Lowest level of a nonomino with repulsive and attractive walls

· A · ·
B C D E
F G H I

In the union of these 9 unit squares, a particle has the energy ∫|∇ψ|² + ∮αψ², so that ∂ψ/∂n + αψ = 0 on the boundary. Here α = −1 along the left of BF and the right of A; and α = 3 on every other wall. Bound the lowest eigenvalue λ, in the continuum, and decide its sign. How does λ respond to a change of one wall?

Bounds are rounded outwards (lower ones down, upper ones up). Gaps come from the printed numbers.

A constant ψ gives λ ≤ (3×11 − 1×3)/9 = 10/3. Along a straight run of squares, the energy per unit probability is at least the lowest level of an interval with the same length and end coefficients.

direction | runs | length | α at the ends | level ≥
along x | A | 1 | −1, 3 | −0.610
along x | BCDE, FGHI | 4 | −1, 3 | −1.000
along y | ACG | 3 | 3, 3 | 0.741
along y | BF, DH, EI | 2 | 3, 3 | 1.421

No square's two runs are cheaper than C's, so slicing gives λ ≥ −0.259.

From above, try a piecewise bilinear ψ with these corner values:

 ·  0  1  ·  ·
 6  2  2  0  0
16  6  2  1  0
 6  2  1  0  0

Summed over A to I, ∫|∇ψ|² = (16 + 624 + 64 + 16 + 4 + 624 + 84 + 12 + 4)/6 = 724/3 and ∫ψ² = (64 + 2328 + 352 + 64 + 4 + 2328 + 312 + 42 + 4)/36 = 2749/18. The integral of ψ² is 261 where α = −1 and 121/3 where α = 3. So λ ≤ 1824/2749 ≤ 0.6636.

Hersch's method gives each shared edge its own number p, and adds p∫ψ² over that edge to the energy on one side and −p∫ψ² on the other, which changes nothing in total. Each square then separates into intervals with these Robin coefficients at their ends (α at walls), and λ is at least the lowest square's level. The table gives each interval's two coefficients and its ground state, with rounded constants and coordinates measured within the square, and adds up the exact levels, each rounded down.

square | x ends: ground state | y ends: ground state | level ≥
A | (3, −1): sinh(0.781x + 0.27) | (−0.28, 3): sin(0.977(1−y) + 0.31) | −0.610 + 0.954 = 0.344
B | (−1, 0.56): cosh(1.08(1−x) + 0.58) | (0.05, 3): sin(1.22(1−y) + 0.39) | −1.159 + 1.498 = 0.339
C | (−0.56, 1.22): sinh(0.138(1−x) + 0.11) | (0.09, 0.28): cos(0.592y − 0.15) | −0.020 + 0.350 = 0.330
D | (−1.22, 1.18): cosh(1.22(1−x) + 2.0) | (0.28, 3): sin(1.35(1−y) + 0.42) | −1.498 + 1.827 = 0.329
E | (−1.18, 3): sinh(1.05(1−x) + 0.36) | (0.01, 3): sin(1.20(1−y) + 0.38) | −1.099 + 1.437 = 0.338
F | (−1, 0.95): cosh(1.01(1−x) + 1.8) | (3, −0.05): sin(1.16y + 0.37) | −1.016 + 1.343 = 0.327
G | (−0.95, 0.85): cosh(0.968(1−x) + 1.4) | (3, −0.09): sin(1.13y + 0.36) | −0.937 + 1.278 = 0.341
H | (−0.85, 1.17): sinh(0.782(1−x) + 0.81) | (3, −0.28): sin(0.977y + 0.31) | −0.612 + 0.954 = 0.342
I | (−1.17, 3): sinh(1.03(1−x) + 0.36) | (3, −0.01): sin(1.19y + 0.38) | −1.070 + 1.406 = 0.336

Hence λ ≥ 0.327, set by F. Subdividing tightens this. Each row below uses the optimal p on its grid for the lower bound, and Rayleigh–Ritz with piecewise biquadratic functions for the upper one. The best trial state's kinetic energy is 1.68. Graded parts grow as 1:3:5:… from both ends.

parts per side | numbers p | functions | lower | upper | gap/kinetic energy | time
1 | 11 | 51 | 0.334 | 0.392 | 3.5% | 6 ms
2 equal | 58 | 173 | 0.368 | 0.385 | 1.0% | 10 ms
4 graded | 260 | 633 | 0.3784 | 0.3829 | 0.27% | 30 ms
8 graded | 1096 | 2417 | 0.3813 | 0.3825 | 0.071% | 80 ms
16 graded | 4496 | 9441 | 0.38214 | 0.38244 | 0.018% | 0.5 s

The attraction is too weak to pull λ below zero, which the printed certificate is the first to prove.

With a single wall changed, the same two methods give these enclosures of λ, for seven of the eight walls.

wall | α | lower | upper
right of A | −1 → 0 | 0.3990 | 0.3993
left of BF | −1 → 0 | 1.297 | 1.300
top of DE | 3 → 0 | 0.3371 | 0.3377
bottom of FGHI | 3 → 0 | −0.5541 | −0.5539
left of A | 3 → 0 | 0.3358 | 0.3366
right of EI | 3 → 0 | 0.3792 | 0.3799
top of A | 3 → 0 | 0.2624 | 0.2651